Stability against breakup of t K⁺ p̄ p̄

Four point charges move in continuous three-dimensional space, with H = Σ pᵢ²/2mᵢ + Σᵢ<ⱼ qᵢqⱼ/rᵢⱼ and ħ = 1. Particles 1 to 4 are t, p̄, p̄, K⁺, with charges +1, −1, −1, +1 and masses 26.58, 8.88, 8.88, 4.672 in muon masses, so that energies are in muonic hartree. Only Coulomb forces act, and nothing decays. E is the bottom of the spectrum, at zero total momentum, with identical particles symmetric in space. Labels such as 12 name groups of particles. Is there a bound state, and by how much?

All bounds are rounded outwards (lower ones down, upper ones up), with T and the required −V rounded up. Percentages come from the printed numbers and, except the first trial function's, are rounded down.

By the HVZ theorem the continuum starts at the lowest breakup into two fragments. A trial energy proves binding only against lower bounds on those. A fragment with no attraction counts as 0, and a pair with attraction −g/r and ν = 1/mᵢ + 1/mⱼ has −g²/(2ν). Triples are bounded below by a verified local energy (Barta) or by their pairs. Upper bounds come from Gaussians or from their own breakups. Rounded outwards:
12 (t p̄), 13: g = 1, ν = 1/26.58 + 1/8.88, energy [−3.3282, −3.3281]
24 (p̄ K⁺), 34: g = 1, ν = 1/8.88 + 1/4.672, energy [−1.5307, −1.5306]
123 (t p̄ p̄): [−3.5009, −3.4802], at least 4.5% below its pair 12
124 (t p̄ K⁺), 134: [−3.3336, −3.3281], not shown to be below its pair 12
234 (p̄ p̄ K⁺): [−1.6297, −1.6180], at least 5.7% below its pair 24

The breakups, up to symmetry, are:
fragments | their charges | energy
12 + 34 | 0, 0 | [−4.8589, −4.8587]
123 + 4 | −1, +1 | [−3.5009, −3.4802]
124 + 3 | +1, −1 | [−3.3336, −3.3281]
234 + 1 | −1, +1 | [−1.6297, −1.6180]
14 + 23 | +2, −2 | 0
The lowest is 12 + 34.

A first trial function is exp(−Σ aᵢⱼrᵢⱼ²), with a₁₂ = a₁₃ = 5.5, a₂₄ = a₃₄ = 1.1 and the rest zero. Its kinetic energy is (3/2)Σaν ≈ (3/2)(2 × 5.5 × 0.1502 + 2 × 1.1 × 0.3267) ≈ 3.56. Each ⟨1/r⟩ is √(8/(πΩ)), where Ω is the pair's resistance in a network of conductances aᵢⱼ: Ω₁₂ = Ω₁₃ = 0.1667, Ω₁₄ = 0.5455, Ω₂₃ = 0.3030, Ω₂₄ = Ω₃₄ = 0.5303. The potential energy is −2 × 3.908 + 2.161 + 2.899 − 2 × 2.191 ≈ −7.14. The total, about −3.58, is 26% short of −4.8589.

Sums of such Gaussians, symmetrized and with every aᵢⱼ locally optimized as a random search adds terms, under a growing cap on their widths, give in ball arithmetic the upper bounds U. Margins are relative, and rounded down.
Gaussians | U | margin below −4.8589 | seconds
1 | −4.17 | −14.2% | 0.02
3 | −4.75 | −2.25% | 0.09
8 | −4.94 | 1.66% | 0.3
20 | −5.0184 | 3.28% | 1.0
60 | −5.0339 | 3.60% | 2.7
200 | −5.0351 | 3.62% | 13

U first passes −4.8589 with eight Gaussians. The system is bound, by at least 0.176. A separate splitting of H into triples gives E ≥ −5.682, so the binding energy is at most 0.824.

In the last trial state (⟨1/r⟩ is rounded so as to raise the energy, and ⟨r⟩ is uncertified):
pairs | qᵢqⱼ | ⟨1/r⟩ | ⟨r⟩ | ⟨r⟩ of the pair alone
12, 13 | −1 | 4.6563 | 0.386 | 0.225
14 | +1 | 1.9947 | 0.663 | –
23 | +1 | 2.2770 | 0.590 | –
24, 34 | −1 | 2.5146 | 0.591 | 0.490
Its potential energy is thus V ≤ −10.070, and its kinetic energy is found to be T ≤ 23.708/m₁ + 13.834/m₂ + 13.834/m₃ + 4.8006/m₄. For other masses the same state, best dilated, gives E ≤ −V²/(4T). That proves binding if it's below each breakup whose fragments don't have opposite charges, since a 1/r tail binds any that do. For example:
change | T | E ≤ | those breakups ≥ | verdict
m₁ × 0.8 | 5.2583 | −4.821 | −4.663 (12 + 34) | bound
m₁ × 1.25 | 4.8569 | −5.219 | −5.035 (12 + 34) | bound
m₂ × 0.8 | 5.4248 | −4.673 | −4.738 (13 + 24) | undecided
m₂ × 1.25 | 4.7237 | −5.366 | −5.446 (12 + 34) | undecided
m₄ × 0.8 | 5.2922 | −4.790 | −4.644 (12 + 34) | bound
m₄ × 1.25 | 4.8298 | −5.248 | −5.090 (12 + 34) | bound
m₂ and m₃ × 0.8 | 5.8142 | −4.360 | −4.213 (12 + 34) | bound
m₂ and m₃ × 1.25 | 4.4121 | −5.745 | −5.560 (12 + 34) | bound
At the original masses it's enough that −V ≥ 9.8927 > √(4 × 5.0353 × 4.8589). The repulsions add up to at most 4.272 and can only raise thresholds, so they could all be 4.1% stronger.

Suppose that only one level of the trial state's symmetry lay below ρ = −4.8589, which isn't proved. With the state's variance of 0.541 and ρ − U ≥ 0.176, Temple's inequality would give E ≥ −5.035157 − 0.541/0.176 ≥ −8.11, no better than −5.682. A further calculation, which weights the residual by the inverse kinetic energy (Lehmann and Goerisch), would give −5.03781. Without the hypothesis, this shows only that some level lies between that value and ρ.